Closed-form bounds for a C₁₄H₁₄ hydrocarbon with one hexagon in the Hubbard model

The molecule is C₁₄H₁₄, with the SMILES C=CC=C1C(=C)C=C(C=C)C(=C)C1=C. Its 14 carbons, numbered in that order, have one π orbital each, and the 14 bonds are 1–2–3–4–5–6, 7–8–9–10, 11–12, 13–14, 4–13, 5–7, 8–11 and 11–13. The Hamiltonian is H = −t Σ hᵢⱼ + U Σ nᵢ↑nᵢ↓, where hᵢⱼ = Σσ (c†ᵢσ cⱼσ + h.c.) hops along a bond. Here t = 1 and U = 2, so energies are in units of t.

We bracket E₀, the lowest energy of this finite lattice model with 14 π electrons, from the bond graph and its spectrum. Working figures are rounded, while bounds come from interval arithmetic.

Bounds are rounded outwards (lower ones down, upper ones up), and working figures to the nearest. Gaps and percentages come from the printed bounds, and a percentage after “at least” is rounded down.

The graph is bipartite, with the seven atoms 1, 3, 5, 8, 10, 12 and 13 on one sublattice and seven on the other, so by Lieb's theorem the ground state has spin 0. Its adjacency matrix A has no zero eigenvalues, and the eigenvalues are ±x, where y = x² solves y⁷ − 14y⁶ + 72y⁵ − 173y⁴ + 200y³ − 101y² + 18y − 1 = 0. So x = 2.3956, 1.7829, 1.5043, 1.3424, 0.8619, 0.4055 and 0.3317. Dropping the repulsion gives E₀ ≥ −2Σx ≥ −17.249.

Langer and Mattis's bound splits H − 7 by spin, into two copies of Tσ + 0.5Σsᵢ(nᵢσ − ½), where Tσ is one spin's hopping and sᵢ = 2nᵢ,−σ − 1 = ±1 is conserved. With s the diagonal matrix of those signs, each is at least −½tr√(A² + 0.25 − 0.5(As + sA)). Changing sign on one sublattice reverses only the last term, so by concavity it can be dropped:
E₀ ≥ 7 − tr√(A² + 0.25) ≈ 7 − 2(2.4472 + 1.8517 + 1.5852 + 1.4325 + 0.9964 + 0.6438 + 0.6000) = −12.1136, and the certified bound is E₀ ≥ −12.114.

Counting closed walks avoids the eigenvalues. From tr A² = 28, Jensen's inequality gives E₀ ≥ 7 − 14√(2 + 0.25) ≥ −14.000. The graph has 14 bonds, 19 two-bond paths, 25 three-bond paths, five three-armed stars and one 6-cycle, so tr A⁴ = 2×14 + 4×19 = 104 and tr A⁶ = 2×14 + 12×19 + 6×25 + 12×5 + 12×1 = 478. The Gauss rule with these moments of y = x² has nodes at the roots of 56y² − 315y + 214, 0.79044 and 4.83456, with weights 9.81273 and 4.18727. It can only overestimate √(y + 0.25), whose fourth derivative is negative, so E₀ ≥ −12.452, which recovers 82% of the 1.886 that Jensen lost.

For upper bounds, let the two spins fill the negative levels of −A with opposite staggered potentials ±Δ. At Δ = 0.4, with ω = √(x² + Δ²), each eigenvalue ±x contributes −x²/ω to the hopping energy and Δ/ω to the total staggered moment.

x | eigenvalues | ω | x²/ω | Δ/ω
2.3956 | 2 | 2.4288 | 2.3629 | 0.1647
1.7829 | 2 | 1.8272 | 1.7397 | 0.2189
1.5043 | 2 | 1.5566 | 1.4538 | 0.2570
1.3424 | 2 | 1.4007 | 1.2865 | 0.2856
0.8619 | 2 | 0.9502 | 0.7818 | 0.4210
0.4055 | 2 | 0.5696 | 0.2887 | 0.7022
0.3317 | 2 | 0.5196 | 0.2117 | 0.7698

The hopping energy is −16.2502, and the moment per atom is m = 0.40274. Each atom's double occupancy is (1 − mᵢ²)/4, and uneven moments only lower the total, so this spin-density wave's repulsion is at most 7(1 − m²) ≈ 5.8646, and E₀ ≤ −10.385. A self-consistent unrestricted determinant reaches −10.485, with |n↑ − n↓| = 0.66 (6), 0.62 (14), 0.61 (12), 0.56 (1), 0.48 (10), 0.43 (3), 0.42 (7), 0.32 (2, 4), 0.31 (9), 0.30 (8), 0.29 (11, 13) and 0.27 (5) on the atoms in brackets.

The free determinant Φ can also be mixed with Σ(nᵢ↑ − ½)(nᵢ↓ − ½)Φ. Φ's bond orders pᵢⱼ = (sign A)ᵢⱼ are 0.858 (1–2), 0.503 (2–3), 0.723 (3–4), 0.401 (4–5), 0.416 (4–13), 0.775 (5–6), 0.468 (5–7), 0.733 (7–8), 0.434 (8–9), 0.406 (8–11), 0.892 (9–10), 0.818 (11–12), 0.383 (11–13) and 0.813 (13–14). Before rounding, they have Σp⁴ = 3.3496 over all pairs and Σp³ = 4.2351 over bonds. By Wick's theorem the new state has norm² v = (14 + 2×3.3496)/16 = 1.2937, and lies (17.2486 + 2×4.2351)/(4v) = 4.9700 above Φ. This two-state mixture has about −10.2486 + 2.4850 − √(2.4850² + 4v), and gives E₀ ≤ −11.132.

With the two-state mixture, −12.114 ≤ E₀ ≤ −11.132, a gap of 8.8% of that state's binding energy from separate atoms. A matrix-product state of bond dimension 200 reaches −11.480, so at least 35% of that gap is on the upper side. Redoing the closed-form constructions at other U, with Δ retuned (to 0, the free determinant, for U ≤ 1), gives:

U | E₀ ≥ | ≤ spin-density wave | ≤ two-state mixture | gap to the best of these
0.5 | −15.638 | −15.498 | −15.562 | 0.49%
1 | −14.278 | −13.748 | −13.996 | 2.0%
4 | −9.147 | −6.366 | −5.947 | 44%
8 | −5.915 | −3.410 | 3.804 | 73%
16 | −3.322 | −1.738 | 22.869 | 91%